Young-diagram inequalities for an SU(4) strip with three sites, two triangles and five squares per cell

For each n ∈ ℤ, the sites aₙ, bₙ and cₙ have four states (colours), P swaps two sites, and

H = Σₙ [4 [P(aₙ, bₙ) + P(aₙ, aₙ₊₁) + P(bₙ, bₙ₊₁) + P(bₙ, aₙ₊₁) + P(cₙ, cₙ₊₁)] − P(aₙ, cₙ) − P(cₙ, bₙ₊₁)].

Bound the ground-state energy per cell, e, in exact rationals.

Bounds are rounded outwards (lower ones down, upper ones up). The gap and percentages come from the printed bounds.

Averaged over n, let x = ⟨P(aₙ, bₙ)⟩, y = ⟨P(aₙ, cₙ) + P(cₙ, bₙ₊₁)⟩/2, z = ⟨P(aₙ, aₙ₊₁) + P(bₙ, bₙ₊₁)⟩/2, u = ⟨P(bₙ, aₙ₊₁)⟩ and v = ⟨P(cₙ, cₙ₊₁)⟩, so that e = 4x − 2y + 8z + 4u + 4v. A block here is two groups of sites, with one coupling inside each and one between them. The sum P(A) of all swaps in a group equals Σ(column − row) over the boxes of its Young diagram, which has at most four rows and is written by row lengths. The swaps across are P(A; B) = P(A ∪ B) − P(A) − P(B), and α⊗β → γ gives the diagrams of A, B and A ∪ B. A block's lowest level, averaged over its images under the lattice's symmetries, is a linear inequality on the means, and a linear program combines these.

Single bonds give x ≥ −1, y ≤ 1, z ≥ −1, u ≥ −1 and v ≥ −1, so e ≥ −4 − 2 − 8 − 4 − 4 = −22. Such blocks of three or four gain nothing in x, y, z, u and v alone.

Blocks of five sites:
- P(a₁, b₁, b₂, a₃; a₂) is least for [211]⊗[1] → [2111], at −5 + 2 = −3, so x + 2z + u ≥ −3 (the last optimum had −4).
Then e = 4(x + 2z + u) − 2y + 4v ≥ −12 − 2 − 4 = −18. An optimal point is x = −1/3, y = 1, z = −1, u = −2/3, v = −1. Such blocks of six gain nothing in x, y, z, u and v alone.

Bring in the uncoupled p = ⟨P(aₙ, bₙ₊₁)⟩, which must cancel in the end:
- 2P(a₁, b₁; a₂) − P(a₁, b₁) is least for [11]⊗[1] → [111], at 2(−3 + 1) − (−1) = −3, tied with [2]⊗[1] → [21], so −x + 2z + 2u ≥ −3.
- 2P(a₁, b₂; b₁) − P(a₁, b₂) is least for [11]⊗[1] → [111], at 2(−3 + 1) − (−1) = −3, tied with [2]⊗[1] → [21], so 2x + 2z − p ≥ −3.
- −2P(a₁, b₂; c₁) + P(a₁, b₂) is least for [11]⊗[1] → [21], at −2(0 + 1) + (−1) = −3, tied with [2]⊗[1] → [3], so −4y + p ≥ −3.
Then e = (1/4)(−x + 2z + 2u) + (13/4)(x + 2z + u) + (1/2)(2x + 2z − p) + (1/2)(−4y + p) + (1/4)u + 4v ≥ −3/4 − 39/4 − 3/2 − 3/2 − 1/4 − 4 = −71/4 = −17.75. An optimal point is x = −1/2, y = 7/8, z = −3/4, u = −1, v = −1, p = 1/2.

Bring in the uncoupled q = ⟨P(bₙ, aₙ₊₂)⟩ and r = ⟨P(aₙ, aₙ₊₂) + P(bₙ, bₙ₊₂)⟩/2, which must cancel in the end:
- P(a₁, b₁, a₂, b₂, a₃) is least in [2111], at −1 − 2 − 3 + 1 = −5, so 2x + 3z + 2u + p + q + r ≥ −5.
- 3P(a₁, b₁, a₃; a₂) − P(a₁, b₁, a₃) is least for [111]⊗[1] → [1111], at 3(−6 + 3) − (−3) = −6, tied with [21]⊗[1] → [211] and [3]⊗[1] → [31], so −x + 6z + 3u − q − r ≥ −6.
Then e = (12/5)(x + 2z + u) + (1/5)(2x + 3z + 2u + p + q + r) + (1/5)(−x + 6z + 3u − q − r) + (7/10)(2x + 2z − p) + (1/2)(−4y + p) + (3/5)u + 4v ≥ −36/5 − 1 − 6/5 − 21/10 − 3/2 − 3/5 − 4 = −88/5 = −17.6. An optimal point is x = −4/5, y = 4/5, z = −3/5, u = −1, v = −1, p = 1/5, q = −2/5, r = 3/5.

All two-group blocks of up to six among seven consecutive sites (ordered a₁, b₁, c₁, a₂, …), with 12 unknowns, stay at −88/5. The uncoupled p, q and r were picked with hindsight, by trying subsets of the means in this program's certificate.

From above, take products of antisymmetrized blocks. A swap is −1 inside one, and between blocks its mean is the chance of equal colours. Periods of 1, 2, 3 and 4 cells were searched.
- Single sites, repeated every three cells: give colour 1 to a₁, c₁, b₂, colour 2 to b₁, a₃, c₃ and colour 3 to a₂, c₂, b₃. Then x = 0, y = 1, z = 0, u = 0 and v = 0, so e ≤ −2.
- Pairs, repeated every four cells: antisymmetrize a₁b₁ in colours {1, 2}, c₁c₂ in colours {1, 3}, a₂b₂ in colours {3, 4}, a₃b₃ in colours {1, 2}, c₃c₄ in colours {2, 4} and a₄b₄ in colours {3, 4}. Then x = −1, y = 1/4, z = 0, u = 0 and v = (−2×1 + 2×0)/4 = −1/2, so e ≤ −13/2 = −6.5.
- Up to four sites, repeated every four cells: antisymmetrize a₁b₁a₂b₂ in a singlet, c₁c₂ in colours {1, 2}, a₃b₃a₄b₄ in a singlet and c₃c₄ in colours {3, 4}. Then x = −1, y = 1/4, z = (−4×1 + 4×1/4)/8 = −3/8, u = (−2×1 + 2×1/4)/4 = −3/8 and v = (−2×1 + 2×0)/4 = −1/2, so e ≤ −11.

Numerically, weighted clusters of 8 sites certify e ≥ −15.758 (1 s for the best cluster tried), and a matrix-product state of bond dimension 32 certifies e ≤ −12.564 (25 s). The gap between the rational bounds −88/5 and −11 is 6.60, about 39% of the best upper bound's depth below the infinite-temperature energy of 4.5.

The matrix-product state has x = −0.747, y = 0.346, z = −0.346, u = −0.817, v = −0.711, p = 0.212, q = 0.090 and r = 0.395 (uncertified).